Lower bounds from smaller clusters, for t μ⁺ p̄ π⁻

Four point charges move in continuous three-dimensional space, with H = Σ pᵢ²/2mᵢ + Σᵢ<ⱼ qᵢqⱼ/rᵢⱼ and ħ = 1. Particles 1 to 4 are t, p̄, π⁻, μ⁺, with charges +1, −1, −1, +1 and masses 26.58, 8.88, 1.321, 1 in muon masses, so that energies are in muonic hartree. Only Coulomb forces act, and nothing decays. E is the bottom of the spectrum, at zero total momentum. Labels such as 12 name groups of particles. Bound E by splitting H.

Bounds are rounded outwards (lower ones down, upper ones up), with each ν in the sums over pairs rounded down. Gaps, and percentages of them, come from the printed numbers.

If H is split into pieces, E is at least the sum of their ground energies. An attraction −g/r with kinetic energy νk²/2, where the momentum k is conjugate to the separation, has the ground energy −g²/(2ν). An isolated pair has ν = 1/mᵢ + 1/mⱼ:
attracting pairs | g | ν | energy alone
12 | 1 | 1/26.58 + 1/8.88 | −3.328
13 | 1 | 1/26.58 + 1/1.321 | −0.6292
24 | 1 | 1/8.88 + 1 | −0.4494
34 | 1 | 1/1.321 + 1 | −0.2846

Drop the repulsions (14, 23) and divide each particle's kinetic energy equally among its attractions. Rounded down, the pairs get ν₁₂ = 0.07511; ν₁₃ = 0.3973; ν₂₄ = 0.5563; ν₃₄ = 0.8785, so E ≥ −½[1/0.07511 + 1/0.3973 + 1/0.5563 + 1/0.8785] ≥ −9.384. Better, particle 1 gives all to 12; 2 gives all to 12; 3 gives 0.77 to 13 and 0.23 to 34; 4 gives 0.59 to 24 and 0.41 to 34. Then ν₁₂ = 0.1502; ν₁₃ = 0.5828; ν₂₄ = 0.59; ν₃₄ = 0.5841, and E ≥ −½[1/0.1502 + 1/0.5828 + 1/0.59 + 1/0.5841] ≥ −5.891.

At zero total momentum p₁ can be eliminated, and any combination Σcₙpₙ with cⱼ − cᵢ = 1 (and c₁ = 0) is conjugate to the separation of i and j. A semidefinite program picks
k₁₂ = p₂ + 0.226p₃ + 0.356p₄, ν₁₂ = 0.1495
k₁₃ = 0.013p₂ + p₃ + 0.211p₄, ν₁₃ = 0.625
k₂₄ = −0.027p₂ + 0.146p₃ + 0.973p₄, ν₂₄ = 0.728
k₃₄ = 0.004p₂ − 0.411p₃ + 0.589p₄, ν₃₄ = 0.866
To three decimals, Σνk² is 0.15p₂² + 0.794p₃² + 1.036p₄² + 0.075p₂·p₃ + 0.076p₂·p₄ + 0.075p₃·p₄, and twice the kinetic energy is 0.15p₂² + 0.795p₃² + 1.038p₄² + 0.075p₂·p₃ + 0.075p₂·p₄ + 0.075p₃·p₄. Unrounded, the latter minus the former is positive semidefinite. So E ≥ −½[1/0.1495 + 1/0.625 + 1/0.728 + 1/0.866] ≥ −5.409.

A triple can also keep part of a repulsion. Each takes a positive part of the kinetic form, which fixes its three ν (rounded here, with their shares of the isolated values; the rest of each is spent in triples that lack that pair). Its energy is at least inf (hφ)/φ for its Hamiltonian h and any φ > 0 (Barta). Here log φ is a polynomial of 255 terms in compactified distances, and Bernstein expansions verify the infimum. With optimized shares:
123: potential −0.54/r₁₂ − 0.9/r₁₃ + 0.89/r₂₃, with ν₁₂ = 0.08113 (54%), ν₁₃ = 0.24606 (31%), ν₂₃ = 0.16311 (19%). Its pair 12 alone would have −1.797, and the triple is above −1.8022.
124: potential −0.46/r₁₂ − 0.9/r₂₄ + 0.89/r₁₄, with ν₁₂ = 0.06911 (46%), ν₂₄ = 0.30298 (27%), ν₁₄ = 0.14508 (14%). Its pair 12 alone would have −1.531, and the triple is above −1.5351.
134: potential −0.1/r₁₃ − 0.53/r₃₄ + 0.11/r₁₄, with ν₁₃ = 0.2989 (38%), ν₃₄ = 0.9312 (53%), ν₁₄ = 0.2373 (23%). Its pair 34 alone would have −0.1508, and the triple is above −0.1511.
234: potential −0.1/r₂₄ − 0.47/r₃₄ + 0.11/r₂₃, with ν₂₄ = 0.4091 (37%), ν₃₄ = 0.8258 (47%), ν₂₃ = 0.1046 (12%). Its pair 34 alone would have −0.1337, and the triple is above −0.1340.
So E ≥ −1.8022 − 1.5351 − 0.1511 − 0.1340 ≥ −3.623.

Alternatively, keep all six forces. At each distance R of its nuclei, a hydrogen molecule's electrons lie above the clamped curve W(R), which includes 1/R and is bounded below separately. Let −ε(s) be the resulting lower bound on the nuclear motion sk²/2 + W, so that ε(0) = 1.1746. Let 2 and 3 play the molecule's electrons, with an inverse mass of at least a = 0.1126, and keep only the relative motion of 1 and 4, whose inverse masses, rounded down, add up to ν = 1.03762. Scaling gives s = ν/a ≥ 9.2, and E ≥ −ε/a = −1.0118/0.1126 ≥ −8.986. Better, give a share θ of the whole potential to this molecule, with a = 0.1126, and the rest to a second, of opposite charges, in which 1 and 4 play the electrons, with inverse mass b = 0.03762. What is left lets the nuclei vibrate with s = (1.03762 − 2b)/a ≥ 8.5 and (0.8696 − 2a)/b ≥ 17. So E ≥ −1.0118θ²/a − 1.0118(1 − θ)²/b, whose maximum, near θ = 0.750, is at least −6.736. The value ε = 1.0118 isn't set by the well, but is all that is proved about W beyond R = 170.

From above, the separately calculated fragments 12 + 34 give E ≤ −3.612, which 200 correlated Gaussians don't improve. Relative to that energy:
pieces | E ≥ | gap | seconds
pairs, equal shares | −9.384 | 160% | –
pairs, tuned shares | −5.891 | 63% | –
pairs, mixed momenta | −5.409 | 50% | 0.06
triples | −3.623 | 0.30% | 82
one hydrogen molecule | −8.986 | 149% | –
two hydrogen molecules | −6.736 | 86% | –
Thus −3.623 ≤ E ≤ −3.612, from the row for triples. Triples close 99% of the gap that pairs leave.

The rest is uncertified. The triples' own trial energies add up to −3.613, so up to about 91% of their gap comes from bounding them, and the rest from the splitting. With the repulsions dropped, the best triples would give about −5.34. The last column is the loss, relative to |E|, of the best splitting without that triple and its copies.
triple | loss without it
123 | 13%
124 | 10%
134 | under 0.5%
234 | under 0.5%